Counting the levels of a Coulomb potential with a Gaussian core

In the continuum in three dimensions, H = −½∇² + V(r) in atomic units, with V(r) = −1/r + 0.5e^(−0.25r²). For E = −0.01, −0.02 and −0.04, limit the number N(ℓ) of levels below E with angular momentum ℓ, and the total Σ(2ℓ + 1)N(ℓ).

Limits and their constants are rounded outwards to the digits shown (lower ones down, upper ones up), before being turned into whole counts; bounds on q may have an extra margin. The tables' limits and the percentages come from the printed numbers.

In t = ln r, N(ℓ) counts the levels of −d²/dt² − q below −λ², where λ = ℓ + ½ and q = r²(E − V)/0.5. At E = −0.01, q = 2r − 0.02r² − r²e^(−0.25r²), which peaks at r ≈ 50 and vanishes at 100. As q ≤ 50.01 ≤ 7.5², only ℓ ≤ 6 can count (Hardy). Each nodal interval needs its own share of ∫q₊^p dt, where q₊ = max(q, 0) (Bargmann for p = 1, otherwise Glaser–Martin–Grosse–Thirring):
∫q₊ dt ≈ 98.000, times 1/2, gives N ≤ 49.01/λ
∫q₊² dt ≈ 3321.5, times 3/16, gives N ≤ 622.8/λ³
∫q₊⁴ dt ≈ 5713800, times 945/8192, gives N ≤ 659200/λ⁷
∫√q₊ dt ≈ 21.537, times 2/π, gives N ≤ 13.72, as V is monotonic (Calogero–Cohn)
Solvable wells in t, with y ∝ r^b, give both limits. Morse's c + A(2y − y²) has ⌈(√A − √(λ² − c))/|b| − ½⌉ levels. A negative count means none. Interval arithmetic proves:
(a) Aimed at ℓ = 0, y = r/50 allows q ≥ −1.56 + 51(2y − y²), so N ≥ ⌈6.641 − √(λ² + 1.56)⌉.
(b) Aimed at ℓ = 0, y = r/50 allows q ≤ 50(2y − y²), so N ≤ ⌈6.572 − λ⌉.
The table has the three integral limits that depend on λ, which are to be rounded down, and the lettered ones, which are to be rounded up. Then come the range that all the limits prove, Calogero and Cohn's included, and the true N from a validated node count.
ℓ | p=1 | p=2 | p=4 | (a) | (b) | proved | N
0 | 98.1 | 4990 | 84400000 | 5.29 | 6.08 | 6–7 | 6
1 | 32.7 | 185 | 38600 | 4.68 | 5.08 | 5–6 | 5
2 | 19.7 | 39.9 | 1090 | 3.84 | 4.08 | 4–5 | 5
3 | 14.1 | 14.6 | 103 | 2.92 | 3.08 | 3–4 | 4
4 | 10.9 | 6.84 | 17.7 | 1.97 | 2.08 | 2–3 | 3
5 | 8.92 | 3.75 | 4.33 | 1.0009 | 1.08 | 2 | 2
6 | 7.54 | 2.27 | 1.35 | 0.02 | 0.08 | 1 | 1
The total, 136, is bracketed by 6 + 15 + 20 + 21 + 18 + 22 + 13 = 115 and 7 + 18 + 25 + 28 + 27 + 22 + 13 = 140. For ℓ ≤ 6, Bargmann alone allows 656, and all the integrals 308. Numerically, as λ rises from ½, N drops at λ ≈ 1.33, 2.54, 3.57, 4.57, 5.57 and 6.57. These have Σλ ≈ 24.15 and Σλ³ ≈ 616.1, which are 49% and 99% of their Lieb–Thirring limits, 49.01 and 622.8.

At E = −0.02, q = 2r − 0.04r² − r²e^(−0.25r²), which peaks at r ≈ 25 and vanishes at 50.0. As q ≤ 25.01 ≤ 5.5², only ℓ ≤ 4 can count. The integrals are about 48.000, 821.79, 356720 and 15.024, so N ≤ 24.01/λ, 154.1/λ³, 41150/λ⁷ and 9.57.
(a) Aimed at ℓ = 0, y = r/25 allows q ≥ −1.63 + 26(2y − y²), so N ≥ ⌈4.599 − √(λ² + 1.63)⌉.
(b) Aimed at ℓ = 0, y = r/25 allows q ≤ 25(2y − y²), so N ≤ ⌈4.500 − λ⌉.
ℓ | p=1 | p=2 | p=4 | (a) | (b) | proved | N
0 | 48.1 | 1240 | 5270000 | 3.22 | 4.00 | 4 | 4
1 | 16.1 | 45.7 | 2410 | 2.62 | 3.00 | 3 | 3
2 | 9.61 | 9.87 | 67.5 | 1.79 | 2.00 | 2 | 2
3 | 6.86 | 3.60 | 6.40 | 0.87 | 1.00 | 1 | 1
4 | 5.34 | 1.70 | 1.11 | −0.08 | 0.00 | 0 | 0
The total is exactly 4 + 9 + 10 + 7 = 30.

At E = −0.04, q = 2r − 0.08r² − r²e^(−0.25r²), which peaks at r ≈ 12 and vanishes at 25.0. As q ≤ 12.5 ≤ 4.5², only ℓ ≤ 3 can count. The integrals are about 23.000001, 197.43, 21983 and 10.410, so N ≤ 11.51/λ, 37.02/λ³, 2536/λ⁷ and 6.63.
(a) Aimed at ℓ = 2, y = r/12 allows q ≥ −2.59 + 15(2y − y²), so N ≥ ⌈3.372 − √(λ² + 2.59)⌉.
(b) Aimed at ℓ = 0, y = (r/13)^(5/4) allows q ≥ −0.05 + 12(2y − y²), so N ≥ ⌈2.271 − 4√(λ² + 0.05)/5⌉.
(c) Aimed at ℓ = 0, y = r/14 allows q ≤ 14(2y − y²), so N ≤ ⌈3.242 − λ⌉.
ℓ | p=1 | p=2 | p=4 | (a) | (b) | (c) | proved | N
0 | 23.1 | 297 | 325000 | 1.68 | 1.83 | 2.75 | 2–3 | 3
1 | 7.68 | 10.97 | 149 | 1.17 | 1.05 | 1.75 | 2 | 2
2 | 4.61 | 2.37 | 4.16 | 0.39 | 0.26 | 0.75 | 1 | 1
3 | 3.29 | 0.87 | 0.40 | −0.49 | −0.54 | −0.25 | 0 | 0
The total, 14, is bracketed by 2 + 6 + 5 = 13 and 3 + 6 + 5 = 14.

Where the rounded working above lands on a short decimal, the bound is taken one unit further out, to allow for the digits not shown.